Closed-form bounds for a C₂₄H₁₆ hydrocarbon with five hexagons in the Hubbard model

The molecule is C₂₄H₁₆, with the SMILES c1ccc(-c2ccc3c(ccc4ccc5ccccc5c43)c2)cc1. Its 24 carbons, numbered in that order, have one π orbital each, and the 28 bonds are 1–2–…–21, 23–24, 1–24, 4–23, 5–22, 8–21, 9–22, 12–21 and 15–20. The Hamiltonian is H = −t Σ hᵢⱼ + U Σ nᵢ↑nᵢ↓, where hᵢⱼ = Σσ (c†ᵢσ cⱼσ + h.c.) hops along a bond. Here t = 1 and U = 8, so energies are in units of t.

We bracket E₀, the lowest energy of this finite lattice model with 24 π electrons, from the bond graph and its spectrum. Working figures are rounded, while bounds come from interval arithmetic.

Bounds are rounded outwards (lower ones down, upper ones up), and working figures to the nearest. Gaps and percentages come from the printed bounds, and a percentage after “at least” is rounded down.

The graph is bipartite, with the 12 atoms 1, 3, 5, 7, 9, 11, 13, 15, 17, 19, 21 and 23 on one sublattice and 12 on the other, so by Lieb's theorem the ground state has spin 0. Its adjacency matrix A has no zero eigenvalues, and the eigenvalues are ±x, where y = x² solves y¹² − 28y¹¹ + 338y¹⁰ − … + 256 = 0. So x = 2.5206, 2.2675, 2.0428, 1.7622, 1.4837, 1.4142, 1.2285, 1.0743, 1, 0.8061, 0.6558 and 0.5312. Dropping the repulsion gives E₀ ≥ −2Σx ≥ −33.574.

At half filling the repulsion equals 4Σ(nᵢ − 1)². Give each atom all of its repulsion and half of each hop. Its d neighbours act as one orbital with hopping √d/2, so that star's lowest energy is 2 − √(4 + d). With 16 of degree 2 and eight of degree 3, E₀ ≥ −16×0.4495 − 8×0.6458 = −12.3584.

Langer and Mattis's bound splits H − 48 by spin, into two copies of Tσ + 2Σsᵢ(nᵢσ − ½), where Tσ is one spin's hopping and sᵢ = 2nᵢ,−σ − 1 = ±1 is conserved. With s the diagonal matrix of those signs, each is at least −½tr√(A² + 4 − 2(As + sA)). Changing sign on one sublattice reverses only the last term, so by concavity it can be dropped:
E₀ ≥ 48 − tr√(A² + 4) ≈ 48 − 2(3.2177 + 3.0235 + 2.8589 + 2.6656 + 2.4903 + 2.4495 + 2.3472 + 2.2703 + 2.2361 + 2.1563 + 2.1048 + 2.0693) = −11.7790, and the certified bound is E₀ ≥ −11.779.

Counting closed walks avoids the eigenvalues. From tr A² = 56, Jensen's inequality gives E₀ ≥ 48 − 24√(7/3 + 4) ≥ −12.399. The graph has 28 bonds, 40 two-bond paths, 58 three-bond paths, eight three-armed stars and five 6-cycles, so tr A⁴ = 2×28 + 4×40 = 216 and tr A⁶ = 2×28 + 12×40 + 6×58 + 12×8 + 12×5 = 1040. The Gauss rule with these moments of y = x² has nodes at the roots of 32y² − 201y + 181, 1.0895 and 5.1918, with weights 16.7229 and 7.2771. It can only overestimate √(y + 4), whose fourth derivative is negative, so E₀ ≥ −11.790, which recovers 98% of the 0.620 that Jensen lost.

For upper bounds, let the two spins fill the negative levels of −A with opposite staggered potentials ±Δ. At Δ = 3.7, with ω = √(x² + Δ²), each eigenvalue ±x contributes −x²/ω to the hopping energy and Δ/ω to the total staggered moment.

x | eigenvalues | ω | x²/ω | Δ/ω
2.5206 | 2 | 4.4770 | 1.4191 | 0.8264
2.2675 | 2 | 4.3395 | 1.1848 | 0.8526
2.0428 | 2 | 4.2265 | 0.9873 | 0.8754
1.7622 | 2 | 4.0982 | 0.7577 | 0.9028
1.4837 | 2 | 3.9864 | 0.5522 | 0.9282
1.4142 | 2 | 3.9611 | 0.5049 | 0.9341
1.2285 | 2 | 3.8986 | 0.3871 | 0.9491
1.0743 | 2 | 3.8528 | 0.2996 | 0.9603
1.0000 | 2 | 3.8328 | 0.2609 | 0.9654
0.8061 | 2 | 3.7868 | 0.1716 | 0.9771
0.6558 | 2 | 3.7577 | 0.1145 | 0.9846
0.5312 | 2 | 3.7379 | 0.0755 | 0.9899

The hopping energy is −13.4304, and the moment per atom is m = 0.92883. Each atom's double occupancy is (1 − mᵢ²)/4, and uneven moments only lower the total, so this spin-density wave's repulsion is at most 48(1 − m²) ≈ 6.5892, and E₀ ≤ −6.841. A self-consistent unrestricted determinant reaches −6.849, with |n↑ − n↓| = 0.94 (1, 2, 3, 6, 7, 10, 11, 13, 14, 16, 17, 18, 19, 22, 23, 24) and 0.91 (4, 5, 8, 9, 12, 15, 20, 21) on the atoms in brackets.

A product of singlets puts the six-electron ground state on the hexagons {1, 2, 3, 4, 23, 24}, {5, 6, 7, 8, 9, 22} and {12, 13, 14, 15, 20, 21} (at most −2.0481 each) and the two-electron one on 10–11, 16–17 and 18–19 (4 − √20 = −0.4721 each). The other seven bonds average to zero, so E₀ ≤ −7.560.

With the product of singlets, −11.779 ≤ E₀ ≤ −7.560, a gap of 56% of that state's binding energy from separate atoms. A matrix-product state of bond dimension 200 reaches −8.872, so at least 31% of that gap is on the upper side. Redoing the closed-form constructions at other U, with Δ retuned (to 0, the free determinant, for U ≤ 2), gives:

U | E₀ ≥ | ≤ spin-density wave | ≤ product of singlets | gap to the best of these
0.5 | −30.740 | −30.573 | −27.122 | 0.55%
1 | −28.227 | −27.573 | −24.487 | 2.4%
2 | −24.049 | −21.573 | −19.936 | 11%
4 | −18.181 | −12.881 | −13.491 | 35%
16 | −6.631 | −3.479 | −3.919 | 69%